26 particles with the Coulomb repulsion 1/r in a periodic 2D cell

26 identical classical particles lie in a periodic cell of area 26, which is a square. They and their images interact by v(r) = 1/r, in a uniform neutralizing background. Enclose e₀, the least value of the energy per particle e.

Bounds, including those on the frustration, are rounded outwards (lower ones down, upper ones up) after allowing for numerical error, which can move even a round value. Gaps come from the printed bounds.

The edges are 5.099, 5.099, and the wave exp(2πik·x) with indices (n₁ n₂) has k² = q/26, where q = n₁² + n₂². Take Ewald's split v = s + w with s = erfc(√π r)/r, and let a hat denote the Fourier transform. Then e = b + ½ Σ s(r) + ½ Σ m ŵ(k). The first sum is over a particle's partners and images, averaged over particles, and the second over k ≠ 0, with m = |Σ exp(2πik·x)|²/676. The constant is b = [−ŝ(0) − w(0)]/2 = −2. Both sums are nonnegative, so e₀ ≥ −2.0001.

A Bravais lattice fits if its reciprocal basis has integer indices with determinant ±26. The best found are:
basis | q | first three r (partners) | ½ Σ s | ½ Σ m ŵ | e, at most
(3 4) (5 −2) | 25, 29 | 0.981 (2), 1.056 (2), 1.24 (2) | 0.02348 | 0.02348 | −1.95304
(1 5) (5 −1) | 26, 26 | 1 (4), 1.414 (4), 2 (4) | 0.024934 | 0.024934 | −1.95013
(4 −2) (1 6) | 20, 37 | 0.877 (2), 1.193 (2), 1.256 (2) | 0.035502 | 0.035502 | −1.9289
(4 2) (3 −5) | 20, 34 | 0.877 (2), 1.144 (2), 1.387 (2) | 0.0360 | 0.0360 | −1.9280
The best of 304 numerical descents is lower by 0.00099. A particle's nearest partners average 1.08 at 0.97–0.98, 0.31 at 1.00, 3.38 at 1.02–1.13, 0.15 at 1.15, 0.15 at 1.20 and 0.15 at 1.24, and its verified energy gives e₀ ≤ −1.95403.

Following Delsarte and Yudin, move a function g(x) = Σ g_k cos(2πk·x)/26 from the first sum to the second. Both stay nonnegative if g lies below s summed over images and g_k ≥ −ŵ(k), and the bound rises by [g₀ − g(0)]/2. Linear programs find g, and Taylor bounds on boxes prove the inequality. Gaps are relative to the 0.0460 between b and the upper bound. Unused waves have g_k = 0, so their ½ Σ m ŵ is dropped, which is listed for the best trial on the same scale. The relaxed (dual) optimum can give an unused wave an impossible m ≤ −0.002, and the first with k² < 5.5 is named.
q up to | waves | lower bound | gap | dropped | violated | seconds
8 | 24 | −1.9966 | 93% | 50% | m(3 0) = −0.53 | 0.07
17 | 56 | −1.9839 | 65% | 49% | m(3 3) = −0.54 | 0.09
29 | 96 | −1.9711 | 37% | 7.0% | m(6 2) = −0.27 | 0.2
58 | 184 | −1.95966 | 12% | under 0.1% | m(6 5) = −0.15 | 0.3
85 | 276 | −1.95898 | 11% | under 0.1% | m(10 2) = −0.091 | 0.3
130 | 420 | −1.95896 | 11% | under 0.1% | m(10 6) = −0.045 | 0.3
So −1.95896 ≤ e₀ ≤ −1.95403.

Some waves of the best certificate, with m averaged over those related by symmetry (uncertified; 0 means zero within the solvers' tolerance):
indices | number | q | k | ŵ | ŵ + g_k | m, relaxed | m, trial
(1 0) | 4 | 1 | 0.196 | 3.18 | 3.21 | 0 | 2×10⁻⁵
(1 1) | 4 | 2 | 0.277 | 1.76 | 1.78 | 0 | 6×10⁻⁶
(2 0) | 4 | 4 | 0.392 | 0.830 | 0.837 | 0 | 5×10⁻⁷
(3 1) | 8 | 10 | 0.620 | 0.194 | 0.174 | 0 | 0.00067
(3 2) | 8 | 13 | 0.707 | 0.108 | 0.0851 | 0 | 1×10⁻⁵
(4 0) | 4 | 16 | 0.784 | 0.0628 | 0.0395 | 0 | 3×10⁻⁵
(4 1) | 8 | 17 | 0.809 | 0.0528 | 0.0308 | 0 | 0.0001
(3 3) | 4 | 18 | 0.832 | 0.0445 | 0.0225 | 0 | 0.0002
(4 2) | 8 | 20 | 0.877 | 0.0318 | 0.0121 | 0 | 0.0037
(4 3) | 8 | 25 | 0.981 | 0.0142 | 0.00058 | 0 | 0.083
(5 0) | 4 | 25 | 0.981 | 0.0142 | 0 | 0.035 | 0.17
(5 1) | 8 | 26 | 1.000 | 0.0122 | 0 | 0.12 | 0.029
(5 2) | 8 | 29 | 1.056 | 0.00768 | 0 | 0.27 | 0.25
(4 4) | 4 | 32 | 1.109 | 0.00489 | 0 | 0.34 | 0.079
(5 3) | 8 | 34 | 1.144 | 0.00363 | 0 | 0.075 | 0.090
(6 0) | 4 | 36 | 1.177 | 0.00270 | 0 | 0.11 | 0.0051
(6 1) | 8 | 37 | 1.193 | 0.00234 | 0 | 0.065 | 0.049
(6 2) | 8 | 40 | 1.240 | 0.00151 | 0.0013 | 0 | 0.080
(5 4) | 8 | 41 | 1.256 | 0.00131 | 0.0011 | 0 | 0.00087
(6 3) | 8 | 45 | 1.316 | 0.000741 | 0.0022 | 0 | 0.038
Over all waves, and from unrounded values, the trial's ½ Σ (ŵ + g_k) m is 48% of the gap, with 9% from (3 1), and its pairs' s − g is the rest.

The infinite triangular crystal has e = −1.96052. This cell provably frustrates it, by between 0.0015 and 0.0065 per particle.